A trapped particle with a non-parabolic dispersion

(a) A particle in two dimensions has the energy K + r², with ħ = 1 and K = 2p⁴ − 9p², where p is the size of its momentum. Enclose its lowest level, written E₀.
(b) Enclose its lowest level with angular momentum ℓ = 2, written E₀. The rest is as in (a).
(c) Enclose its lowest level with angular momentum ℓ = 3, written E₀. The rest is as in (a).

Bounds are rounded outwards (lower ones down, upper ones up). Gaps and percentages come from the rounded numbers as printed.

(a) In momentum space the trap acts as the kinetic energy and K as the potential. Renaming p as r gives H = −∇² + V. Here V = 2r⁴ − 9r². The ground state has no node, so work among radial states. Here ∇²ψ = ψ″ + ψ′/r, with weight r.

For real W(r), integrating ‖ψ′ + Wψ‖² by parts gives H = A†A + U, with A = d/dr + W and U = V + div W − W², where div W = W′ + W/r (it is enough to treat ψ that vanish near r = 0). As A†A ≥ 0, E₀ ≥ inf U, and a number lies under U if the difference can be written with no negative term.

With W = ar², U = (2 − a²)r⁴ − 9r² + 3ar, and inf U is largest near a = 0.415. For W = r²/2,
  div W = 3r/2 and W² = r⁴/4
  U = 7r⁴/4 − 9r² + 3r/2
  U + 19/2 = 7r⁴/4 − 9r² + 3r/2 + 19/2 = r(r − 3/2)²(7r/4 + 21/4) + (45/16)(r − 11/6)² + 3/64 ≥ 0
so E₀ ≥ −19/2 = −9.5.

With W = br² + ar, U = (2 − b²)r⁴ − 2abr³ − (a² + 9)r² + 3br + 2a, and inf U is largest near a = −1.63 and b = 1.41. For W = 7r²/5 − 8r/5,
  div W = 21r/5 − 16/5 and W² = 49r⁴/25 − 112r³/25 + 64r²/25
  U = r⁴/25 + 112r³/25 − 289r²/25 + 21r/5 − 16/5
  U + 38/5 = (r − 3/2)²(r²/25 + 23r/5 + 7/20) + (9/5)(r − 17/12)² ≥ 0
so E₀ ≥ −38/5 = −7.6.

Upper bound. The mean energy of any trial state is at least E₀. Take ψ = φ = r³ e^(−r²), so that ψ′/φ = 3/r − 2r. Averaging over the normalized φ², ⟨rⁿ⁺²⟩/⟨rⁿ⟩ = (n + 8)/4, so ⟨1/r²⟩ = 2/3, ⟨r²⟩ = 2 and ⟨r⁴⟩ = 5. Then
  kinetic = ⟨4r² − 12 + 9/r²⟩ = 8 − 12 + 6 = 2
  potential = ⟨2r⁴ − 9r²⟩ = 10 − 18 = −8
and E₀ ≤ 2 − 8 = −6.

So −7.60 ≤ E₀ ≤ −6.00, a gap of 42% of the zero-point energy (3.80). Numerically (uncertified) E₀ ≈ −6.329. On the same scale the lower bounds −9.50 and −7.60 miss it by 83% and 33%, and the upper by 8.7%.

(b) Here V = 2r⁴ − 9r². Writing ψ = r²e^(2iθ)f(r) makes f a radial function in 6 dimensions, with ∇²f = f″ + 5f′/r and weight r⁵.

For real W(r), integrating ‖f′ + Wf‖² by parts gives H = A†A + U, with A = d/dr + W and U = V + div W − W², where div W = W′ + 5W/r (it is enough to treat f that vanish near r = 0).

With W = ar², U = (2 − a²)r⁴ − 9r² + 7ar, and inf U is largest near a = 0.800. For W = 3r²/4,
  div W = 21r/4 and W² = 9r⁴/16
  U = 23r⁴/16 − 9r² + 21r/4
  U + 21/4 = 23r⁴/16 − 9r² + 21r/4 + 21/4 = (r − 8/5)²(23r²/16 + 23r/5 + 51/25) + r/500 + 69/2500 ≥ 0
so E₀ ≥ −21/4 = −5.25.

With W = br² + ar, U = (2 − b²)r⁴ − 2abr³ − (a² + 9)r² + 7br + 6a, and inf U is largest near a = −0.741 and b = 1.25. For W = 5r²/4 − 3r/4,
  div W = 35r/4 − 9/2 and W² = 25r⁴/16 − 15r³/8 + 9r²/16
  U = 7r⁴/16 + 15r³/8 − 153r²/16 + 35r/4 − 9/2
  U + 9/2 = 7r⁴/16 + 15r³/8 − 153r²/16 + 35r/4 = r(r − 5/3)²(7r/16 + 7/3) + r(r − 3/2)² + r/54 ≥ 0
so E₀ ≥ −9/2 = −4.5.

Upper bound. Take f = φ = r³ e^(−5r²/4), so that f′/φ = 3/r − 5r/2. Averaging over the normalized φ², ⟨rⁿ⁺²⟩/⟨rⁿ⟩ = (n + 12)/5, so ⟨1/r²⟩ = 1/2, ⟨r²⟩ = 12/5 and ⟨r⁴⟩ = 168/25. Then
  kinetic = ⟨25r²/4 − 15 + 9/r²⟩ = 15 − 15 + 9/2 = 9/2
  potential = ⟨2r⁴ − 9r²⟩ = 336/25 − 108/5 = −204/25
and E₀ ≤ 9/2 − 204/25 = −183/50 = −3.66.

So −4.50 ≤ E₀ ≤ −3.66, a gap of 13% of the height above the bottom of the well (6.31). Numerically (uncertified) E₀ ≈ −3.817. On the same scale the lower bounds −5.25 and −4.50 miss it by 23% and 11%, and the upper by 2.5%.

(c) Here V = 2r⁴ − 9r². Writing ψ = r³e^(3iθ)f(r) makes f a radial function in 8 dimensions, with ∇²f = f″ + 7f′/r and weight r⁷.

For real W(r), integrating ‖f′ + Wf‖² by parts gives H = A†A + U, with A = d/dr + W and U = V + div W − W², where div W = W′ + 7W/r (it is enough to treat f that vanish near r = 0).

With W = ar², U = (2 − a²)r⁴ − 9r² + 9ar, and inf U is largest near a = 0.927. For W = 9r²/10,
  div W = 81r/10 and W² = 81r⁴/100
  U = 119r⁴/100 − 9r² + 81r/10
  U + 19/8 = 119r⁴/100 − 9r² + 81r/10 + 19/8 = (r − 5/3)²(119r²/100 + 119r/30 + 751/900) + (37/450)(r − 5/6)² ≥ 0
so E₀ ≥ −19/8 > −2.38.

Upper bound. Take f = φ = r^(5/2) e^(−5r²/4), so that f′/φ = 5/(2r) − 5r/2. Averaging over the normalized φ², ⟨rⁿ⁺²⟩/⟨rⁿ⟩ = (n + 13)/5, so ⟨1/r²⟩ = 5/11, ⟨r²⟩ = 13/5 and ⟨r⁴⟩ = 39/5. Then
  kinetic = ⟨25r²/4 − 25/2 + 25/(4r²)⟩ = 65/4 − 25/2 + 125/44 = 145/22
  potential = ⟨2r⁴ − 9r²⟩ = 78/5 − 117/5 = −39/5
and E₀ ≤ 145/22 − 39/5 = −133/110 < −1.20.

So −2.38 ≤ E₀ ≤ −1.20, a gap of 13% of the height above the bottom of the well (8.80). Numerically (uncertified) E₀ ≈ −1.328. On the same scale the lower bound misses it by 12%, and the upper by 1.5%.